The order of the low levels of BHe₂⁷⁺ (line, R = 1.5 bohr)

Two electrons move in the continuum around fixed nuclei: B, He(1) and He(2) lie on a line in that order, with spacing R, where R = 1.5. In atomic units Ĥ = h₁ + h₂ + 1/r₁₂, with h = −∇²/2 − 5/r_B − 2/r_He(1) − 2/r_He(2). Energies omit the nuclear repulsion, 4/1.5 + 10/1.5 + 10/3 ≈ 12.667. The point group is C∞v, of whose rotations about the z axis only multiples of 45° are used to sort the states. Levels are numbered 1¹Σ⁺, 2¹Σ⁺, … in each sector. How much of their order can be proved?

Bounds are rounded outwards (lower ones down, upper ones up). Gaps come from the printed numbers.

The states of h below −1.7 are counted by the eigenvalues above 1 of its Birman–Schwinger kernel. Expanding that in 1950 Sturmians, with a bound on the rest, shows that eigenvalue number 34 is at most 0.989, so there are only 33: 11×σ + 7×π + 3×δ + φ. Gaussian orbitals |i⟩ approximate those, and 5×σ + 2×π more allow for correlation. Bounds on their residuals prove h ≥ Σ eᵢ|i⟩⟨i| − 1.7(1 − P), where P projects on all 42. These are the main ones used below, with their radius about the centre of charge, their mean inverse distance from each kind of centre (which shows where they sit) and their e:

orbital | √⟨r²⟩ | ⟨1/r_B⟩ | ⟨1/r_He(1)⟩ | ⟨1/r_He(2)⟩ | e
1σ | 1.05 | 5.01 | 0.67 | 0.33 | −14.541
2σ | 0.852 | 0.86 | 1.98 | 0.61 | −6.755
3σ | 1.71 | 0.67 | 0.85 | 1.55 | −5.187
1π | 1.32 | 1.25 | 0.68 | 0.35 | −5.072
4σ | 1.8 | 1.31 | 0.50 | 0.29 | −4.642
5σ | 1.6 | 0.90 | 1.22 | 1.11 | −4.375
2π | 1.6 | 0.66 | 0.83 | 0.55 | −3.695

Without repulsion a configuration has its bare energy, the sum of its e. A state with an electron outside P is only known to lie above −14.541 − 1.7 = −16.241, a ceiling on every bound from these orbitals. Bazley's projection restores part of the repulsion: by Cauchy–Schwarz, 1/r₁₂ is at least the operator that is (Q r₁₂ Q)⁻¹ on a set Q of configurations and 0 elsewhere, so that replacement lowers every level. Here Q holds all 1764 products, and the true Ĥ in the same space gives upper bounds (39 s). Each gap is relative to the level's distance below the one-electron ion at −14.505.

level | leading configuration (uncertified) | its bare energy | lower | upper | gap
1¹Σ⁺ | (1σ)² 98% | −14.541 − 14.541 = −29.082 | −26.400 | −26.028 | 3.2%
1³Σ⁺ | 1σ 2σ 98% | −14.541 − 6.755 = −21.296 | −20.550 | −20.504 | 0.77%
2¹Σ⁺ | 1σ 2σ 96% | −14.541 − 6.755 = −21.296 | −20.518 | −20.463 | 0.92%
2³Σ⁺ | 1σ 3σ 91% | −14.541 − 5.187 = −19.728 | −19.215 | −19.137 | 1.7%
3¹Σ⁺ | 1σ 3σ 87% | −14.541 − 5.187 = −19.728 | −19.192 | −19.106 | 1.9%
1³Π | 1σ 1π 95% | −14.541 − 5.072 = −19.613 | −18.585 | −18.520 | 1.6%
1¹Π | 1σ 1π 91% | −14.541 − 5.072 = −19.613 | −18.518 | −18.426 | 2.3%
3³Σ⁺ | 1σ 4σ 76% | −14.541 − 4.642 = −19.183 | −18.257 | −18.193 | 1.7%
4¹Σ⁺ | 1σ 4σ 71% | −14.541 − 4.642 = −19.183 | −18.145 | −18.027 | 3.4%
4³Σ⁺ | 1σ 5σ 70% | −14.541 − 4.375 = −18.916 | −18.059 | −17.979 | 2.3%
5¹Σ⁺ | 1σ 5σ 65% | −14.541 − 4.375 = −18.916 | −17.971 | −17.856 | 3.4%
2³Π | 1σ 2π 91% | −14.541 − 3.695 = −18.236 | −17.634 | −17.578 | 1.8%
2¹Π | 1σ 2π 87% | −14.541 − 3.695 = −18.236 | −17.611 | −17.539 | 2.4%

The same calculation puts every other level at −17.282 or above, so exactly 5·1 + 2·2 + 4·3 + 2·6 = 33 states lie lower, counting each level's spin and spatial degeneracy. The proved order is 1¹Σ⁺ < {1³Σ⁺, 2¹Σ⁺} < {2³Σ⁺, 3¹Σ⁺} < 1³Π < 1¹Π < 3³Σ⁺ < {4¹Σ⁺, 4³Σ⁺} < 5¹Σ⁺ < {2³Π, 2¹Π}, with overlapping enclosures in braces.

Separate Temple–Lehmann bounds with correlated Gaussians narrow 1¹Σ⁺ to [−26.0449921, −26.0449766], 1³Σ⁺ to [−20.505725, −20.505387], 2³Σ⁺ to [−19.1434, −19.1391], 1³Π to [−18.52649, −18.52511], 3³Σ⁺ to [−18.2071, −18.2010] and 4³Σ⁺ to [−18.005, −17.989]. That sharpens the order to 1¹Σ⁺ < {2¹Σ⁺, 1³Σ⁺} < {3¹Σ⁺, 2³Σ⁺} < 1³Π < 1¹Π < 3³Σ⁺ < 4¹Σ⁺ < 4³Σ⁺ < 5¹Σ⁺ < {2³Π, 2¹Π}.

Where one configuration makes up at least half of both a triplet and a singlet of the same symmetry, the best of these enclosures test Hund's rule. The means are those of the pure configuration in each spin:

configuration | levels | ⟨r₁₂⟩ | ⟨1/r₁₂⟩ | singlet − triplet | lower level
1σ 2σ | 1³Σ⁺, 2¹Σ⁺ | 1.46, 1.44 | 0.791, 0.859 | [−0.012613, 0.042725] | undecided
1σ 3σ | 2³Σ⁺, 3¹Σ⁺ | 2.33, 2.31 | 0.591, 0.664 | [−0.0529, 0.0374] | undecided
1σ 1π | 1³Π, 1¹Π | 1.07, 1.02 | 1.13, 1.30 | [0.00711, 0.10049] | triplet
1σ 4σ | 3³Σ⁺, 4¹Σ⁺ | 1.15, 1.11 | 1.04, 1.26 | [0.0560, 0.1801] | triplet
1σ 5σ | 4³Σ⁺, 5¹Σ⁺ | 1.88, 1.85 | 0.786, 0.905 | [0.018, 0.149] | triplet
1σ 2π | 2³Π, 2¹Π | 1.94, 1.93 | 0.635, 0.671 | [−0.033, 0.095] | undecided